Bounding an observable with 2-RDM conditions: 8 electrons in 6 orbitals of azomethane with its N2–N3–C4 angle at 105°

Azomethane (C₂H₆N₂, SMILES C/N=N/C, with its heavy atoms numbered from the left), with its N2–N3–C4 angle set to 105°. Bond lengths in Å: N2–N3 1.25; N3–C4 1.43. We keep 8 electrons in 6 localized RHF/6-31G* orbitals, and freeze the other 24. Filled in the mean field: 1 = σ(N3–C4), 2 = sp(N2), 3 = π(N2–N3), 4 = sp(N3). Empty: 5 = π*(N2–N3), 6 = σ*(N3–C4).

H = Σ h_pq E_pq + ½ Σ (pq|rs)(E_pq E_rs − δ_qr E_ps), where E_pq = a_p†a_q + b_p†b_q, and a and b annihilate up and down electrons. Our bounds are for this finite model, defined by these rounded integrals, with h_pq = h_qp, (pq|rs) = (qp|rs) = (rs|pq) and all others zero. Repulsion integrals under 5 were replaced by their mean field. All energies are in millihartree.
h11 = −4125, h22 = −3464, h33 = −3683, h44 = −3850, h55 = −3486, h66 = −2912, h12 = −48, h14 = −158, h16 = −556, h24 = 116, h26 = −14, h35 = 229, h46 = −8
(11|11) = 782, (11|22) = 311, (11|33) = 441, (11|44) = 514, (11|55) = 461, (11|66) = 680, (22|22) = 778, (22|33) = 466, (22|44) = 287, (22|55) = 502, (22|66) = 291, (33|33) = 528, (33|44) = 464, (33|55) = 538, (33|66) = 408, (44|44) = 775, (44|55) = 502, (44|66) = 494, (55|55) = 577, (55|66) = 430, (66|66) = 654
(13|13) = 22, (14|14) = 28, (15|15) = 23, (16|16) = 168, (23|23) = 33, (25|25) = 48, (34|34) = 34, (35|35) = 169, (36|36) = 12, (45|45) = 50, (46|46) = 35, (56|56) = 17
(11|12) = −18, (11|14) = 19, (11|16) = 61, (11|24) = −5, (11|26) = 9, (11|35) = −124, (11|46) = 46, (22|12) = 9, (22|14) = −15, (22|16) = 28, (22|24) = −6, (22|26) = −18, (22|35) = 155, (22|46) = −8, (33|16) = 92, (33|24) = −12, (33|46) = −11, (44|14) = 27, (44|16) = 145, (44|24) = −5, (44|26) = 9, (44|35) = −157, (44|46) = −19, (55|14) = 8, (55|16) = 107, (55|24) = −9, (55|46) = −5, (66|12) = −15, (66|14) = 8, (66|16) = 26, (66|24) = −5, (66|26) = 11, (66|35) = −113, (66|46) = 35
(12|16) = 5, (12|35) = 5, (13|15) = −21, (13|34) = 12, (13|36) = 13, (13|45) = −17, (13|56) = −17, (14|16) = 21, (14|35) = −18, (14|46) = 22, (15|34) = −15, (15|36) = −14, (15|45) = 19, (15|56) = 19, (16|26) = −6, (16|35) = −55, (16|46) = −12, (23|25) = 39, (25|45) = −7, (26|35) = −7, (34|36) = 6, (34|45) = −40, (34|56) = −10, (35|46) = −7, (36|45) = −9, (36|56) = −13, (45|56) = 14

We want two-sided bounds on A = d4, the probability that sp(N3) is doubly occupied, in the lowest singlet. Which conditions matter for it? The variational 2-RDM (two-electron reduced density matrix) lower bound, or bootstrap, is a semidefinite program. Its unknowns are the one- and two-body moments (expectation values), and it minimizes ⟨H⟩ under conditions that the true state meets. The moments that it finds, the minimizer, need not be those of any state. They can be taken real, and averaged over spin rotations and the changes of orbitals' signs that leave H unchanged. We start with the sum rules ⟨N⟩ = 8, ⟨E_pq N⟩ = 8⟨E_pq⟩ and ⟨S²⟩ = 0, and with ⟨O†O⟩ ≥ 0 for every O that removes two electrons (the P condition), adds two (Q) or moves one (G). To bound A, we minimize ⟨A⟩ or ⟨−A⟩ instead, with the ceiling ⟨H⟩ ≤ −17741.32, which is just above the energy of CI in the configurations 222200, 220220, 022202, 121211, 202220, 222020, 122102, 020222, 222002, 221111, 122120 and 112202. We build several such CI states with the help of the exact eigenvector, and pick one with a small error. At each step we try further conditions, going on to larger ones, up to a limit, if none gains much. We shortlist them by their results, and from that list keep the cheapest that narrows the range at least three quarters as much as the best. Tables also give the gain in the energy bound.

For orbital 1, say, α1 = a1†a1, β1 = b1†b1, α1′ = 1 − α1, n1 = E11, m1 = 2 − n1, S1 is its spin, and s1 and d1 project on single and double occupation. A configuration lists the number of electrons in each orbital. We compare with a trial state, here the lowest singlet eigenvector, at −17741.860. Its main configurations, with their weights rounded down, are 222200 94.7%, 220220 3.9%, 022202 0.66%, 121211 0.23%, 202220 0.12%, 222020 0.11%. Numbers are computed in floating point unless they are called proved. Proved bounds are rounded outwards. Unproved energies and gains can be off by 1 in their last digit, as we round them so that they add up. Working uses the printed numbers, an expectation value given without working uses the unrounded moments, and a 0 may be a small number rounded.

The trial state has ⟨A⟩ = 0.99771. Adding λA to H, made Hermitian, would change its energy by λ⟨A⟩ − ½χλ² to second order, with χ = 0.00344 per hartree. So actual states with a small extra energy g can shift ⟨A⟩ by about √(2χg). P, Q and G bound the energy by −17744.144, which is g = 2.824 below the ceiling, and that suggests a range of ±0.00441. Diagonalizing H + λA for all λ shows that actual singlet states within that g shift it by −0.00918 and +0.00228 at most.

Step 1. The range is 0.98353 to 0.99996, a width of 0.01643. We always look at the end that is further from the trial state's value. Here that is the lower end, the minimizer of ⟨A⟩. We show a few of the moments, rounded, in units of 10⁻⁴. We mostly pick ones that differ a lot from the trial state's, or that A or a test below depends on.
moment | meaning | trial state | minimizer
d4 | sp(N3) doubly occupied | 9977 | 9835
d6 | σ*(N3–C4) doubly occupied | 80 | 104
m4 | holes in sp(N3) | 38 | 193
m1n6 | holes in σ(N3–C4) times electrons in σ*(N3–C4) | 315 | 394
S4·S5 | spin correlation of sp(N3) and π*(N2–N3) | −1 | −75
E61² | a pair from σ(N3–C4) to σ*(N3–C4) | −1664 | −1824
E51E54 | electrons from σ(N3–C4) to π*(N2–N3) and from sp(N3) to π*(N2–N3) | −147 | −637
Against the trial state, the minimizer changes the terms of H that move no electrons by +11.07. Among the others, it saves most on moving a pair from σ(N3–C4) to σ*(N3–C4) (−2.69), then two electrons from σ(N3–C4) and sp(N3) to π*(N2–N3) (−1.86), then an electron from π(N2–N3) to π*(N2–N3) (−1.74).
With K = n5 + n6 electrons excited, ⟨K(K − 1)⟩/⟨K⟩ would be 1 for double excitations alone. It is 1.03 in the trial state and 1.22 in the minimizer, whose excitations come in larger bunches.

In the first two steps we search separately for broken equations ⟨[H, E_pq]⟩ = 0, and may reserve a numbered test for one of them, even if other kinds of test promise more. To find the other numbered tests, we scan thousands of simple inequalities at the minimizer, and pick a few that it breaks, favouring short ones with a large estimated gain.

(1) An eigenstate's energy doesn't change to first order when σ(N3–C4) is rotated into sp(N3), so ⟨[H, E41]⟩ = 0. We write out the commutator's largest terms, with the moments as plain numbers, and add the others last.
⟨[H, E41]⟩ = ⟨−133 E61E64 + 154 m1 − 154 m4 − 12 E61² + 27 E51E54 − 19 E54² + 254 E41 + …⟩ = −133(0.0335) + 154(0.0206) − 154(0.0193) − 12(−0.1824) + 27(−0.0637) − 19(−0.0769) + 254(0.0056) + (−1.05) ≈ −1.95, which is impossible.

Erdahl's T1 condition is ⟨O†O + OO†⟩ ≥ 0 for any sum O of products of three annihilators. The three-body terms cancel.
(2) This tests the amplitude for moving a pair from σ(N3–C4) to sp(N3) with the T1 operators u = a1b1a6, v = a4b4a6 and w = a3b3a6, writing (u,v) for ⟨u†v + vu†⟩.
(u,u) = ⟨α1β1α6 + α1′β1′α6′⟩ = ⟨α6 + α1′β1′ − α1′α6 − β1′α6⟩ = 112 + 85 − 101 − 96 = 0
(v,v) = ⟨α4β4α6 + α4′β4′α6′⟩ = ⟨α6 + α4′β4′ − α4′α6 − β4′α6⟩ = 112 + 29 − 22 − 26 = 93
(w,w) = ⟨α3β3α6 + α3′β3′α6′⟩ = ⟨α6 + α3′β3′ − α3′α6 − β3′α6⟩ = 112 + 403 − 29 − 31 = 455
(u,v) = ⟨a4†b4†b1a1⟩ = 32
(u,w) = ⟨a3†b3†b1a1⟩ = 0
(v,w) = ⟨a4†b4†b3a3⟩ = 78
For O = 12u − 4v + w, (O,O) = 144(0) + 16(93) + 455 − 96(32) + 24(0) − 8(78) = −1753, which is impossible. The trial state gives 981.

(3) W = 3 S5·S6 + 2 S1·S6 vanishes unless σ*(N3–C4) has an unpaired electron. If only orbital 5 has one too, W ≥ −9/4, and if only 1 has, W ≥ −3/2. If both have, W is 5/4 in the quartet and −5/4 ± ½√7 in the doublets. So, rounding down, W ≥ −(21/8) s6.
⟨(21/8) s6 + 3 S5·S6 + 2 S1·S6⟩ = (21/8)(16) + 3(−12) + 2(−9) = −12, which is impossible. The trial state gives 6.3.

T2 is like T1, but for products of a creator followed by two annihilators. T2′ extends T2 by letting each of its two squares add its own single annihilators, on any of the same orbitals, to O. Braces limit O to some orbitals. Doublet or quartet limits O to that spin. The Brillouin conditions are ⟨[H, E_pq]⟩ = 0, which holds in any eigenstate.
A condition's cost is its number of Lagrange multipliers: one for an equation or inequality, and r(r + 1)/2 for each spin block with r rows, which makes 2034 for P, Q and G.
To search for good orbitals for a type of condition, we estimate the gains of many choices for the end that we look at, solve with up to three of the most promising, and list the best for that end. Other candidates may just take the orbitals of a numbered test. In all we solve with 13 conditions, and list 9.
condition | cost | energy gain | least ⟨A⟩ | greatest ⟨A⟩ | width
(2) alone | 1 | 0.052 | 0.98438 | 0.99996 | 0.01558
(3) alone | 1 | 0.008 | 0.98357 | 0.99996 | 0.01639
(1) alone | 1 | 0.000 | 0.98392 | 0.99984 | 0.01592
Brillouin conditions | 15 | 0.000 | 0.98403 | 0.99983 | 0.01580
quartet T2 on {1,4,6} | 45 | 0.046 | 0.98407 | 0.99996 | 0.01589
T2′ on {2,4} | 81 | 0.001 | 0.98357 | 0.99996 | 0.01639
(3) for every choice of orbitals | 120 | 0.009 | 0.98358 | 0.99994 | 0.01636
quartet T1 | 210 | 0.000 | 0.98353 | 0.99996 | 0.01643
T1 on {1,3,4,6} | 220 | 0.380 | 0.98538 | 0.99994 | 0.01456
The Brillouin conditions close 0% of the energy gap, and 4% of the range. We keep T1 on {1,3,4,6}.

Step 2. We look at the lower end, the minimizer of ⟨A⟩.
moment | meaning | trial state | minimizer
d4 | sp(N3) doubly occupied | 9977 | 9854
m4 | holes in sp(N3) | 38 | 171
S4·S5 | spin correlation of sp(N3) and π*(N2–N3) | −1 | −57
E61² | a pair from σ(N3–C4) to σ*(N3–C4) | −1664 | −1796
E31E65 | electrons from σ(N3–C4) to π(N2–N3) and from π*(N2–N3) to σ*(N3–C4) | 238 | 316
⟨K(K − 1)⟩/⟨K⟩ is 1.26, against 1.03 in the trial state.

(4) This tests the amplitude for moving a pair from π(N2–N3) to π*(N2–N3) with the T2 operators u = b6†a1a6, v = b5†a3a6 and w = b3†a5a6.
(u,u) = ⟨α1α6β6′ + α1′α6′β6⟩ = ⟨α6 − α1′α6 + α1′β6 − α6β6⟩ = 113 − 98 + 91 − 102 = 4
(v,v) = ⟨α3β5′α6 + α3′β5α6′⟩ = ⟨α6 + α3′β5 − α3′α6 − β5α6⟩ = 113 + 411 − 35 − 63 = 426
(w,w) = ⟨β3′α5α6 + β3α5′α6′⟩ = ⟨1 − β3′ − α5 − α6 + β3′α5 + β3′α6 + α5α6⟩ = 10000 − 419 − 510 − 113 + 411 + 39 + 52 = 9460
(u,v) = ⟨−a3†b6†b5a1⟩ = −64
(u,w) = ⟨−a5†b6†b3a1⟩ = −227
(v,w) = ⟨−a5†b5†b3a3⟩ = 1945
For O = 16u + 7v − w, (O,O) = 256(4) + 49(426) + 9460 + 224(−64) − 32(−227) − 14(1945) = −2944, which is impossible. The trial state gives 2269.

Three sets in braces give the orbitals for each of O's three factors. The stability condition is ⟨[O†, [H, O]]⟩ ≥ 0 for every combination O of the E_pq, which keeps N and S and so can't lower the energy.
We solve with 12 conditions, and list 7.
condition | cost | energy gain | least ⟨A⟩ | greatest ⟨A⟩ | width
(4) with any coefficients | 6 | 0.275 | 0.98603 | 0.99986 | 0.01383
Brillouin conditions | 15 | 0.003 | 0.98574 | 0.99982 | 0.01408
T1 on {6}{3,5}{1,2,4,6} | 126 | 0.044 | 0.98572 | 0.99986 | 0.01414
T1 on {1,3,5,6} | 220 | 0.114 | 0.98581 | 0.99979 | 0.01398
T2′ on {1,4,6} | 606 | 0.096 | 0.98612 | 0.99993 | 0.01381
doublet T2 on {1,3,5}†{1,6}{1,3,5,6} | 666 | 0.493 | 0.98744 | 0.99971 | 0.01227
stability condition | 666 | 0.000 | 0.98538 | 0.99994 | 0.01456
We keep doublet T2 on {1,3,5}†{1,6}{1,3,5,6}.

Step 3. We look at the lower end, the minimizer of ⟨A⟩. The unit is now 10⁻⁵.
moment | meaning | trial state | minimizer
d4 | sp(N3) doubly occupied | 99771 | 98744
d6 | σ*(N3–C4) doubly occupied | 796 | 995
m4 | holes in sp(N3) | 376 | 1538
E42 | an electron from sp(N2) to sp(N3) | 24 | −190
E53 | an electron from π(N2–N3) to π*(N2–N3) | 74 | 17

(5) This tests the amplitude for moving an electron from sp(N2) to sp(N3) with the T2 operators u = b2†a2a4, v = b1†a1a4 and w = b4†a2a4.
(u,u) = ⟨α2β2′α4 + α2′β2α4′⟩ = ⟨β2′ − α2′β2′ + α2′α4′ − β2′α4′⟩ = 203 − 151 + 4 − 56 = 0
(v,v) = ⟨α1β1′α4 + α1′β1α4′⟩ = ⟨β1′ − α1′β1′ + α1′α4′ − β1′α4′⟩ = 943 − 775 + 79 − 140 = 107
(w,w) = ⟨α2α4β4′ + α2′α4′β4⟩ = ⟨β4′ + α2′α4′ − α2′β4′ − α4′β4′⟩ = 769 + 4 − 56 − 281 = 436
(u,v) = ⟨−a1†b2†b1a2⟩ = 24
(u,w) = ⟨−b4†b2 + b4†b2α2′ + b4†b2α4′⟩ = −(−95) + 6 + (−7) = 94
(v,w) = ⟨−a1†b4†b1a2⟩ = −17
For O = 4u − v − w, (O,O) = 16(0) + 107 + 436 − 8(24) − 8(94) + 2(−17) = −435, which is impossible. The trial state gives 239.

(6) The spin of π(N2–N3) can couple to σ*(N3–C4) only while that holds one electron, and S3·S6 is −¾ in a singlet and ¼ in a triplet. So S3·S6 ≤ ¼ s6.
⟨¼ s6 − S3·S6⟩ = ¼(245) − 76 = −14.75, which is impossible. The trial state gives 16.2.

We can ask that a few orbitals have a positive reduced density matrix, with only the electron numbers and spins that the other orbitals can complete. Its higher moments are new unknowns, shared with any other condition on those orbitals.
We solve with 16 conditions, and list 9.
condition | cost | energy gain | least ⟨A⟩ | greatest ⟨A⟩ | width
(5) alone | 1 | 0.000 | 0.98754 | 0.99971 | 0.01217
density matrix of {3,6} | 15 | 0.000 | 0.98746 | 0.99971 | 0.01225
Brillouin conditions | 15 | 0.008 | 0.98774 | 0.99959 | 0.01185
(6) for every choice of orbitals | 30 | 0.000 | 0.98746 | 0.99971 | 0.01225
T2′ on {2,4} | 81 | 0.000 | 0.98752 | 0.99971 | 0.01219
T2 on {1,3,4}†{6}{1,3,4} | 216 | 0.180 | 0.98800 | 0.99969 | 0.01169
quartet T2 on {1,3,4}†{1,4,5,6}{3,4,5,6} | 465 | 0.326 | 0.98987 | 0.99963 | 0.00976
stability condition | 666 | 0.000 | 0.98744 | 0.99971 | 0.01227
doublet T1 on {1,3,6}{1,4,6}{2,4,5,6} | 990 | 0.107 | 0.98813 | 0.99970 | 0.01157
We keep quartet T2 on {1,3,4}†{1,4,5,6}{3,4,5,6}.

Step 4. We look at the lower end, the minimizer of ⟨A⟩. The unit is now 10⁻⁴.
moment | meaning | trial state | minimizer
d4 | sp(N3) doubly occupied | 9977 | 9899
d6 | σ*(N3–C4) doubly occupied | 80 | 95
m4 | holes in sp(N3) | 38 | 131
m4n5 | holes in sp(N3) times electrons in π*(N2–N3) | 50 | 197
E54² | a pair from sp(N3) to π*(N2–N3) | −651 | −887
⟨K(K − 1)⟩/⟨K⟩ is 1.20, against 1.03 in the trial state.

(7) This tests the amplitude for moving two electrons from sp(N3) and σ*(N3–C4) to π*(N2–N3) with the T2 operators u = b6†a5a6, v = b1†a1a5 and w = b5†a4a6.
(u,u) = ⟨α5α6β6′ + α5′α6′β6⟩ = ⟨β6 + α5α6 − α5β6 − α6β6⟩ = 109 + 34 − 50 − 95 = −2, which is already impossible
(v,v) = ⟨α1β1′α5 + α1′β1α5′⟩ = ⟨α1′ − α1′β1′ − α1′α5 + β1′α5⟩ = 93 − 73 − 29 + 33 = 24
(w,w) = ⟨α4β5′α6 + α4′β5α6′⟩ = ⟨α6 + α4′β5 − α4′α6 − β5α6⟩ = 109 + 40 − 19 − 50 = 80
(u,v) = ⟨a1†b6†b1a6⟩ = 8
(u,w) = ⟨−a5†b5†b6a4⟩ = 18
(v,w) = 0
For O = 7u − 2v − w, (O,O) = 49(−2) + 4(24) + 80 − 28(8) − 14(18) + 4(0) = −398, which is impossible. The trial state gives 141.

(8) W = S5·S6 − S3·S6 vanishes unless σ*(N3–C4) has an unpaired electron. If only orbital 5 has one too, W ≥ −¾, and if only 3 has, W ≥ −¼. If both have, W is 0 in the quartet and ±½√3 in the doublets. So, rounding down, W ≥ −⅞ s6.
⟨⅞ s6 + S5·S6 − S3·S6⟩ = ⅞(29) + (−24) − 7 ≈ −5.6, which is impossible. The trial state gives 4.4.

A triangle inequality says that the probabilities of an occupation pattern on three spin orbitals and of its opposite have a nonnegative sum.
We solve with 16 conditions, and list 10.
condition | cost | energy gain | least ⟨A⟩ | greatest ⟨A⟩ | width
(8) alone | 1 | 0.000 | 0.98993 | 0.99963 | 0.00970
Brillouin conditions | 15 | 0.004 | 0.99007 | 0.99952 | 0.00945
density matrix of {3,5,6} | 91 | 0.028 | 0.99020 | 0.99963 | 0.00943
quartet T1 | 210 | 0.000 | 0.98987 | 0.99963 | 0.00976
T1 on {1,2,4,6} | 220 | 0.035 | 0.99004 | 0.99963 | 0.00959
T2 on {1,5,6}†{1,6}{4,5} | 378 | 0.011 | 0.99016 | 0.99963 | 0.00947
T2 on {1,5,6} | 423 | 0.021 | 0.99003 | 0.99963 | 0.00960
all triangle inequalities | 440 | 0.000 | 0.98989 | 0.99963 | 0.00974
density matrix of {1,4,5,6} | 507 | 0.416 | 0.99210 | 0.99954 | 0.00744
T2′ on {1,5,6} | 606 | 0.021 | 0.99003 | 0.99963 | 0.00960
We keep the density matrix of {1,4,5,6}.

Step 5. We look at the lower end, the minimizer of ⟨A⟩.
moment | meaning | trial state | minimizer
d4 | sp(N3) doubly occupied | 9977 | 9921
m4 | holes in sp(N3) | 38 | 108
m4n5 | holes in sp(N3) times electrons in π*(N2–N3) | 50 | 152
E53 | an electron from π(N2–N3) to π*(N2–N3) | 7 | 15
E54² | a pair from sp(N3) to π*(N2–N3) | −651 | −918

We solve with 15 conditions, and list 10. From a long list like this one we also drop some at random, but never the best of all for that end.
condition | cost | energy gain | least ⟨A⟩ | greatest ⟨A⟩ | width
Brillouin conditions | 15 | 0.001 | 0.99222 | 0.99941 | 0.00719
all triangle inequalities | 440 | 0.000 | 0.99210 | 0.99954 | 0.00744
density matrix of {1,3,5,6} | 507 | 0.385 | 0.99397 | 0.99938 | 0.00541
T2′ on {1,2,4} | 606 | 0.000 | 0.99213 | 0.99954 | 0.00741
quartet T2 on {1,3,5,6}†{1,3,4,5,6}{2,3,4,5,6} | 1830 | 0.280 | 0.99292 | 0.99945 | 0.00653
T2 on {1,2,3,5,6}†{3,5}{1,3,5,6} | 2155 | 0.157 | 0.99285 | 0.99948 | 0.00663
doublet T1 | 2485 | 0.171 | 0.99296 | 0.99948 | 0.00652
all of T1 | 2695 | 0.171 | 0.99296 | 0.99948 | 0.00652
T2′ on {1,3,4,5,6} | 10455 | 0.428 | 0.99421 | 0.99940 | 0.00519
T2′ on {1,3,5,6}†{1,2,3,4,5}{2,3,4,5,6} | 12856 | 0.480 | 0.99423 | 0.99936 | 0.00513
We keep the density matrix of {1,3,5,6}.

For comparison, we add whole conditions to P, Q and G in place of ours.
condition | cost | energy gap | width | width with the Brillouin conditions too
all of T1 | 2695 | 1.078 | 0.01070 | 0.01025
all of T2′ | 30201 | 0.026 | 0.00410 | 0.00389

For the conditions that we kept, the Lagrange multipliers write A and −A as constants plus terms with nonnegative expectation values (sum-of-squares certificates, too long to print). Rounding them and the trial state, checking in exact arithmetic and rounding the result outwards proves 0.99396 ≤ ⟨A⟩ ≤ 0.99938.